Consistent marginals for the spin-3/2 Heisenberg J₁–J₂ chain with biquadratic exchange

Each site n ∈ ℤ has a spin Sₙ of length 3/2 (ħ = 1), and

H = Σₙ [Sₙ·Sₙ₊₁ + 0.5 Sₙ·Sₙ₊₂ − 0.1 (Sₙ·Sₙ₊₁)² − 0.05 (Sₙ·Sₙ₊₂)²].

Bound the ground-state energy per site, e, by requiring a cluster's density matrix to look translation invariant.

Gaps and percentages come from the printed, rounded numbers.

On S₁…S₄, sharing each term equally among its copies gives

K = (1/3) (S₁·S₂ + S₂·S₃ + S₃·S₄) + (1/4) (S₁·S₃ + S₂·S₄) − (1/30) [(S₁·S₂)² + (S₂·S₃)² + (S₃·S₄)²] − (1/40) [(S₁·S₃)² + (S₂·S₄)²],

whose translates add up to H. The lowest sectors of K begin at −4.130 for total spin 0 (4 multiplets), −3.691 for 1 (9) and −2.941 for 2 (11). So e ≥ −4.130 (bounds are verified and rounded outwards). Averaged over translations, the true state has the same reduced density matrix (marginal) on S₁S₂S₃ and S₂S₃S₄, and minimizing ⟨K⟩ under that condition raises the bound to −3.197. To see what matters, each row below requires one more operator to have the same mean on all its copies in the cluster. Each was picked for its gain and simplicity, from up to 13 tried at that step.

operator | copies' means in the previous optimal density matrix | e ≥ | part of the full gain so far
Sₙ·Sₙ₊₁ | −3.34, 1.98, −3.34 | −3.224 | 97%
(Sₙ·Sₙ₊₁)² | 8.51, 6.61, 8.51 | −3.201 | 99.6%

The multipliers of these conditions add terms that cancel between translates. Rounded, they give the certificate

K′ = 0.26 S₁·S₂ + 0.48 S₂·S₃ + 0.26 S₃·S₄ + 0.25 S₁·S₃ + 0.25 S₂·S₄ − 0.02 (S₁·S₂)² − 0.06 (S₂·S₃)² − 0.02 (S₃·S₄)² − 0.025 (S₁·S₃)² − 0.025 (S₂·S₄)².

The lowest sectors of K′ begin at −3.2214 for total spin 0, −3.192 for 1 and −3.152 for 2. So e ≥ −3.222. The last row's −3.201 uses the multipliers before rounding, and the full −3.197 uses all the conditions, in separate certificates.

On S₁…S₅, equal shares give −3.407, and equal marginals on S₁…S₄ and S₂…S₅ give −3.138.

operator | copies' means in the previous optimal density matrix | e ≥ | part of the full gain so far
Sₙ·Sₙ₊₁ | −3.24, −0.74, −0.74, −3.24 | −3.142 | 99%

Rounded, the multipliers of these conditions give

K″ = 0.16 S₁·S₂ + 0.34 S₂·S₃ + 0.34 S₃·S₄ + 0.16 S₄·S₅ + 0.16 S₁·S₃ + 0.18 S₂·S₄ + 0.16 S₃·S₅ − 0.02 (S₁·S₂)² − 0.03 (S₂·S₃)² − 0.03 (S₃·S₄)² − 0.02 (S₄·S₅)² − 0.02 (S₁·S₃)² − 0.01 (S₂·S₄)² − 0.02 (S₃·S₅)².

The lowest sectors of K″ begin at −3.131 for total spin ½, −3.144 for 3/2 and −3.004 for 5/2. So e ≥ −3.144. The last row's −3.142 uses the multipliers before rounding, and the full −3.138 uses all the conditions, in separate certificates.

Matrix-product states of bond dimension χ give e ≤ −2.890 (χ = 2), −3.087 (χ = 4), −3.097 (χ = 8), −3.104 (χ = 16) and −3.107 (χ = 32). The best product state found has −2.468, so the correlation energy is about 0.639. The table's three lower bounds impose no condition, equal means for the terms of H, and equal marginals. The gap from the third to −3.107 is given relative to the correlation energy.

cluster | states | no condition | terms of H | marginals | gap | time
S₁S₂S₃ | 64 | −207/64 | −207/64 | −207/64 | 20% | 0.05 s
S₁…S₄ | 256 | −4.130 | −3.201 | −3.197 | 14% | 0.1 s
S₁…S₅ | 1024 | −3.407 | −3.141 | −3.138 | 4.9% | 0.2 s
S₁…S₆ | 4096 | −3.653 | −3.139 | −3.138 | 4.9% | 3 s

Hence −3.138 ≤ e ≤ −3.107. The lower bound comes from the marginals on S₁…S₅, by a separate certificate that is not printed. On S₁…S₆, operators outside H close 3% of the gap left at −3.139.

uncertified mean | optimum on 4 spins | on 6 | trial state
Sₙ·Sₙ₊₁ | −1.351 | −2.574 | −2.701
Sₙ·Sₙ₊₂ | −1.049 | 1.305 | 1.337
(Sₙ·Sₙ₊₁)² | 8.963 | 9.701 | 8.584
(Sₙ·Sₙ₊₂)² | 8.511 | 4.925 | 4.321

The optimum has entropy 0.99 bits on S₁…S₄ but 2.99 on S₁S₂S₃, a drop that no translation-invariant state can have. On S₁…S₆ the drop is 2.0 bits.

With coefficient g on O = (Sₙ·Sₙ₊₂)², equal marginals within S₁…S₅ and freshly optimized trial states with χ ≤ 16 give:

g | e ≥ | e ≤ | product state | gap | ⟨O⟩ at the optimum | in the trial state
−0.025 | −3.026 | −2.998 | −2.337 | 4.2% | 3.858 | 4.221
−0.05 | −3.138 | −3.104 | −2.468 | 5.3% | 4.925 | 4.296
−0.075 | −3.303 | −3.232 | −2.604 | 11% | 7.082 | 5.798
−0.1 | −3.484 | −3.383 | −2.747 | 16% | 7.351 | 6.220
−0.15 | −3.864 | −3.711 | −3.048 | 23% | 8.028 | 6.898